A particle in a polyiamond of 37 triangles

·· ·· ▲A ▼B ▲C ▼D ▲E ·· ▲F ·· ··
·· ▲G ▼H ▲I ▼J ▲K ▼L ▲M ▼N ▲O ··
▲P ▼Q ▲R ▼S ▲T ▼U ▲V ▼W ▲X ▼Y ▲Z
▼a ▲b ▼c ▲d ▼e ▲f ▼g ·· ▼h ·· ··
·· ▼i ·· ▼j ▲k ·· ·· ·· ·· ·· ··

These equilateral triangles of side 1 are joined along their common edges. Bound the lowest eigenvalue λ₁ of the continuum −∇² with hard walls. Then enclose the next levels.

Bounds are rounded outwards (lower ones down, upper ones up), and the tabulated levels μ are rounded down. Gaps and ratios come from the printed bounds.

The area is 37√3/4, so Faber–Krahn gives λ₁ ≥ 1.134. Along the three lattice directions, chord lengths ℓ are at most (6, 5, 4) in R and S; (5, 5, 4) in I and J; (6, 4, 4) in Q, T, U, V and W. Each chord costs at least π²/ℓ², |∇ψ|² is 2/3 of the three squared derivatives' sum, and no triangle, listed or not, has a smaller Σ1/ℓ² than the first, so λ₁ ≥ (2π²/3)(1/36 + 1/25 + 1/16) ≥ 0.8571.

Crouzeix–Raviart functions are linear on each triangle and match only at edge midpoints. Their lowest level μ obeys μu = 16u − 4s, where s sums u over the other edges of an edge's two triangles. By Collatz–Wielandt, the largest s/u for any positive u on the 45 inner edges bounds μ from below:

edge | u | s | s/u ≤
AB | 18 | 33 + 31 = 64 | 3.556
AH | 33 | 18 + 36 + 65 = 119 | 3.607
BC | 31 | 18 + 31 + 62 = 111 | 3.581
CD | 31 | 31 + 62 + 20 = 113 | 3.646
CJ | 62 | 31 + 31 + 81 + 84 = 227 | 3.662
DE | 20 | 31 + 42 = 73 | 3.650
EL | 42 | 20 + 75 + 59 = 154 | 3.667
FN | 18 | 42 + 21 = 63 | 3.500
GH | 36 | 33 + 34 + 65 = 132 | 3.667
GQ | 34 | 36 + 29 + 57 = 122 | 3.589
HI | 65 | 33 + 36 + 81 + 87 = 237 | 3.647
IJ | 81 | 62 + 65 + 87 + 84 = 298 | 3.680
IS | 87 | 65 + 81 + 82 + 92 = 320 | 3.679
JK | 84 | 62 + 81 + 75 + 90 = 308 | 3.667
KL | 75 | 42 + 84 + 90 + 59 = 275 | 3.667
KU | 90 | 84 + 75 + 92 + 79 = 330 | 3.667
LM | 59 | 42 + 75 + 42 + 56 = 215 | 3.645
MN | 42 | 18 + 59 + 56 + 21 = 154 | 3.667
MW | 56 | 59 + 42 + 61 + 44 = 206 | 3.679
NO | 21 | 18 + 42 + 16 = 76 | 3.620
OY | 16 | 21 + 25 + 12 = 58 | 3.625
PQ | 29 | 34 + 14 + 57 = 105 | 3.621
Pa | 14 | 29 + 20 = 49 | 3.500
QR | 57 | 34 + 29 + 82 + 64 = 209 | 3.667
RS | 82 | 87 + 57 + 64 + 92 = 300 | 3.659
Rc | 64 | 57 + 82 + 42 + 53 = 234 | 3.657
ST | 92 | 87 + 82 + 92 + 77 = 338 | 3.674
TU | 92 | 90 + 92 + 77 + 79 = 338 | 3.674
Te | 77 | 92 + 92 + 56 + 43 = 283 | 3.676
UV | 79 | 90 + 92 + 61 + 45 = 288 | 3.646
VW | 61 | 56 + 79 + 45 + 44 = 224 | 3.673
Vg | 45 | 79 + 61 + 24 = 164 | 3.645
WX | 44 | 56 + 61 + 25 + 19 = 161 | 3.660
XY | 25 | 16 + 44 + 19 + 12 = 91 | 3.640
Xh | 19 | 44 + 25 = 69 | 3.632
YZ | 12 | 16 + 25 = 41 | 3.417
ab | 20 | 14 + 42 + 17 = 73 | 3.650
bc | 42 | 64 + 20 + 17 + 53 = 154 | 3.667
bi | 17 | 20 + 42 = 62 | 3.648
cd | 53 | 64 + 42 + 56 + 33 = 195 | 3.680
de | 56 | 77 + 53 + 33 + 43 = 206 | 3.679
dj | 33 | 53 + 56 + 9 = 118 | 3.576
ef | 43 | 77 + 56 + 24 = 157 | 3.652
fg | 24 | 45 + 43 = 88 | 3.667
jk | 9 | 33 | 3.667

So μ ≥ 16 − 4×195/53 = 68/53, from cd. Liu's bound 1/λ₁ ≤ 1/μ + (0.1893h)² allows for what such functions miss on triangles of side h. With h = 1 it gives λ₁ ≥ 1.226. From above, take a continuous piecewise linear ψ with these values on the lattice with h = 1/2, where dots lie on the wall:

             ·   ·   ·   ·   ·       ·
           ·   5   7   7   5   ·   ·   ·
         ·   7  12  13  12   7   ·   1   ·
       ·   8  14  17  17  14   9   5   2   ·
     ·   7  14  19  20  18  13   8   4   2   ·
   ·   5  12  17  19  18  14   9   5   2   1   ·
 ·   3   8  12  15  15  13   8   ·   1   ·   ·   ·
   ·   3   6   8   9   8   5   ·   ·   ·
     ·   2   ·   3   ·   ·   ·       ·
       ·   ·   ·   1   ·
         ·       ·   ·   ·

With Σψ² = 6075 and Σψψ′ = 16470 over neighbouring pairs, λ₁ ≤ 32(18225 − 16470)/(18225 + 16470) ≤ 1.619. On finer meshes, the same two methods give:

h | edges | μ | lower | upper | gap/upper | time
1/2 | 201 | 1.44654 | 1.428 | 1.606 | 11% | 30 ms
1/4 | 846 | 1.485 | 1.480 | 1.548 | 4.4% | 20 ms
1/8 | 3468 | 1.502 | 1.500 | 1.527 | 1.8% | 70 ms
1/16 | 14040 | 1.5087 | 1.508 | 1.519 | 0.72% | 1.2 s (also bounding λ₂ to λ₉)

The finest mesh also proves λ₂ ≥ ρ = 3.14. For a normalized trial state u of energy Λ < ρ and a field σ with div σ = −Λu, let η² = ∫|σ − ∇u|². Lehmann–Goerisch gives 1/λ₁ ≤ 1/Λ + ρη²/(Λ²(ρ − Λ)).

degree | triangles | η² | lower | upper Λ | gap/upper | time
2 | 148 | 0.020 | 1.490 | 1.528 | 2.5% | 20 ms
4 | 148 | 0.0052 | 1.5069 | 1.5169 | 0.66% | 50 ms
2 | 264, graded | 0.00264 | 1.5108 | 1.51598 | 0.34% | 20 ms
4 | 380, graded | 2.4×10⁻⁵ | 1.513652 | 1.5136991 | 0.0031% | 60 ms

With λ₆ ≥ 7.55 and five trial states of degree 4, the matrix form of the same bound gives:

level | Liu, h = 1/16 | lower | upper | upper over λ₁'s
2 | 3.143 | 3.16113 | 3.16143 | 2.09
3 | 4.101 | 4.11640 | 4.11668 | 2.72
4 | 5.045 | 5.06002 | 5.06032 | 3.34
5 | 6.488 | 6.50925 | 6.51020 | 4.30